Sums of squares for a spin-½ chain with XIZ, YYX and ZZ terms

Each site n ∈ ℤ has a spin ½, with Pauli matrices Xₙ, Yₙ, Zₙ, and

H = Σₙ [XₙZₙ₊₂ − 0.5 YₙYₙ₊₁Xₙ₊₂ + 0.75 ZₙZₙ₊₁].

Bound the ground-state energy per site, e, by writing H as a constant plus squares.

Bounds are rounded outwards (lower ones down, upper ones up), but values after ≈ are rounded to the nearest. Gaps come from the printed numbers.

Term by term, e ≥ −2.25. Anticommuting terms do better: (X₁Z₃ + 0.75Z₁Z₂ − 0.5Y₂Y₃X₄)² = 1.8125, so e ≥ −√1.8125 ≥ −1.347.

A square A†A has a nonnegative mean, and a Pauli string's lies in [−1, 1]. Write ≃ for equality once summed over translates.
A = 3Z₁Z₂ + 2Z₁Z₃ − 2X₃Z₅ has A†A = 17 + 12Z₂Z₃ − 12Z₁Z₂X₃Z₅ ≃ 17 + 12Z₁Z₂ − 12Z₁Z₂X₃Z₅.
B = 10 + 5Z₁Z₂ + 6X₁Z₃ + 2X₃Z₅ − 4Y₂Y₃X₄ has B†B = 181 + 100Z₁Z₂ + 120X₁Z₃ + 40X₃Z₅ − 80Y₂Y₃X₄ + 20Z₁Z₂X₃Z₅ ≃ 181 + 100Z₁Z₂ + 160X₁Z₃ − 80Y₁Y₂X₃ + 20Z₁Z₂X₃Z₅.
The summand of H is then ≃ (1/96) A†A + (1/160) B†B − 157/120, so e ≥ −157/120 ≈ −1.3083.

A better choice:
C = 9 + 5Z₁Z₂ + 2iX₂Y₃ + 4Z₂Z₃ + 5X₂Z₄ − Y₃Y₄X₅ has C†C = 152 + 90Z₁Z₂ + 72Z₂Z₃ + 40Z₁Z₃ + 90X₂Z₄ − 20Z₁Y₂Y₃ − 18Y₃Y₄X₅ − 10Z₁Z₂Y₃Y₄X₅ ≃ 152 + 162Z₁Z₂ + 90X₁Z₃ + 40Z₁Z₃ − 18Y₁Y₂X₃ − 20Z₁Y₂Y₃ − 10Z₁Z₂Y₃Y₄X₅.
D = 9 + 5X₁Z₃ − 3Z₁Z₃ + 4X₃Z₅ − 4Y₂Y₃X₄ − 2Y₃Y₄X₅ has D†D = 151 + 90X₁Z₃ − 54Z₁Z₃ + 72X₃Z₅ − 72Y₂Y₃X₄ − 36Y₃Y₄X₅ + 16Z₃Y₄Y₅ ≃ 151 + 162X₁Z₃ − 54Z₁Z₃ − 108Y₁Y₂X₃ + 16Z₁Y₂Y₃.
E = 7 + 9Z₁Z₂ + 3Z₂Z₃ + 2X₁Z₃ + 6Z₁Z₃ − 2Y₂Y₃X₄ + 3Y₃Y₄X₅ has E†E = 192 + 12X₁Z₂ + 162Z₁Z₂ + 150Z₂Z₃ + 28X₁Z₃ + 138Z₁Z₃ + 12X₂X₃X₄ − 28Y₂Y₃X₄ + 42Y₃Y₄X₅ + 54Z₁Z₂Y₃Y₄X₅ ≃ 192 + 12X₁Z₂ + 312Z₁Z₂ + 28X₁Z₃ + 138Z₁Z₃ + 12X₁X₂X₃ + 14Y₁Y₂X₃ + 54Z₁Z₂Y₃Y₄X₅.
The summand of H is then ≃ 0.00341 C†C + 0.00414 D†D + 0.00063 E†E − 1.26442 − 0.00756 X₁Z₂ + 0.00102 Z₁Z₂ + 0.00478 X₁Z₃ + 0.00022 Z₁Z₃ − 0.00756 X₁X₂X₃ − 0.00032 Y₁Y₂X₃ + 0.00196 Z₁Y₂Y₃ + 0.00008 Z₁Z₂Y₃Y₄X₅, so e ≥ −1.28792, after subtracting the sizes of the leftover strings.

Matrix-product states of bond dimension χ give e ≤ −1.070 (χ = 2), −1.115 (χ = 4) and −1.118 (χ = 8 to 32). From its unrounded means, the best has ⟨C†C⟩ = 15.11, ⟨D†D⟩ = 19.3 and ⟨E†E⟩ = 34. With their weights these contribute 0.052 + 0.080 + 0.021 = 0.153 to its excess of about 0.170 over −1.28792, and the leftover strings the rest. The best product state found has −1.000, which puts the correlation energy at about 0.118. Gaps to −1.118 below are fractions of that.

A semidefinite program finds the best squares built from all strings, of limited length, in a window of sites, with leftover terms of H bounded by their size:

most factors | most sites spanned | window | strings | e ≥ | gap | time
1 | 1 | 4 | 13 | −2.062 | 800% | 0.02 s
1 | 1 | 12 | 37 | −2.062 | 800% | 0.04 s
2 | 2 | 4 | 40 | −1.375 | 218% | 0.04 s
2 | 2 | 10 | 112 | −1.292 | 147% | 0.4 s
2 | 3 | 6 | 100 | −1.193 | 64% | 0.3 s
3 | 3 | 4 | 112 | −1.251 | 113% | 0.2 s
3 | 3 | 6 | 208 | −1.169 | 43% | 3 s
2 | 3 | 10 | 184 | −1.186 | 58% | 3 s

So −1.169 ≤ e ≤ −1.118. The lower bound comes from the row (3, 3, 6), by a separate certificate that is not printed. The row (2, 3, 6) falls from −1.193 to −1.235 when the squares may not use Yₙ anywhere, −1.227 without ZₙZₙ₊₂, −1.225 without XₙXₙ₊₂, −1.210 without YₙXₙ₊₁, −1.200 without ZₙXₙ₊₁, −1.198 without ZₙZₙ₊₁, −1.196 without the identity and −1.196 without Xₙ. Other strings, which it uses no more than these, were not tested.

uncertified mean | best row's optimum | trial state
XₙZₙ₊₂ | −0.475 | −0.475
YₙYₙ₊₁Xₙ₊₂ | 0.414 | 0.282
ZₙZₙ₊₁ | −0.649 | −0.670
XₙZₙ₊₁ | 0.404 | 0.395
ZₙZₙ₊₂ | 0.461 | 0.519
XₙXₙ₊₁Xₙ₊₂ | 0.277 | 0.180
ZₙYₙ₊₁Yₙ₊₂ | 0.352 | 0.238
ZₙZₙ₊₁Yₙ₊₂Yₙ₊₃Xₙ₊₄ | −0.553 | −0.345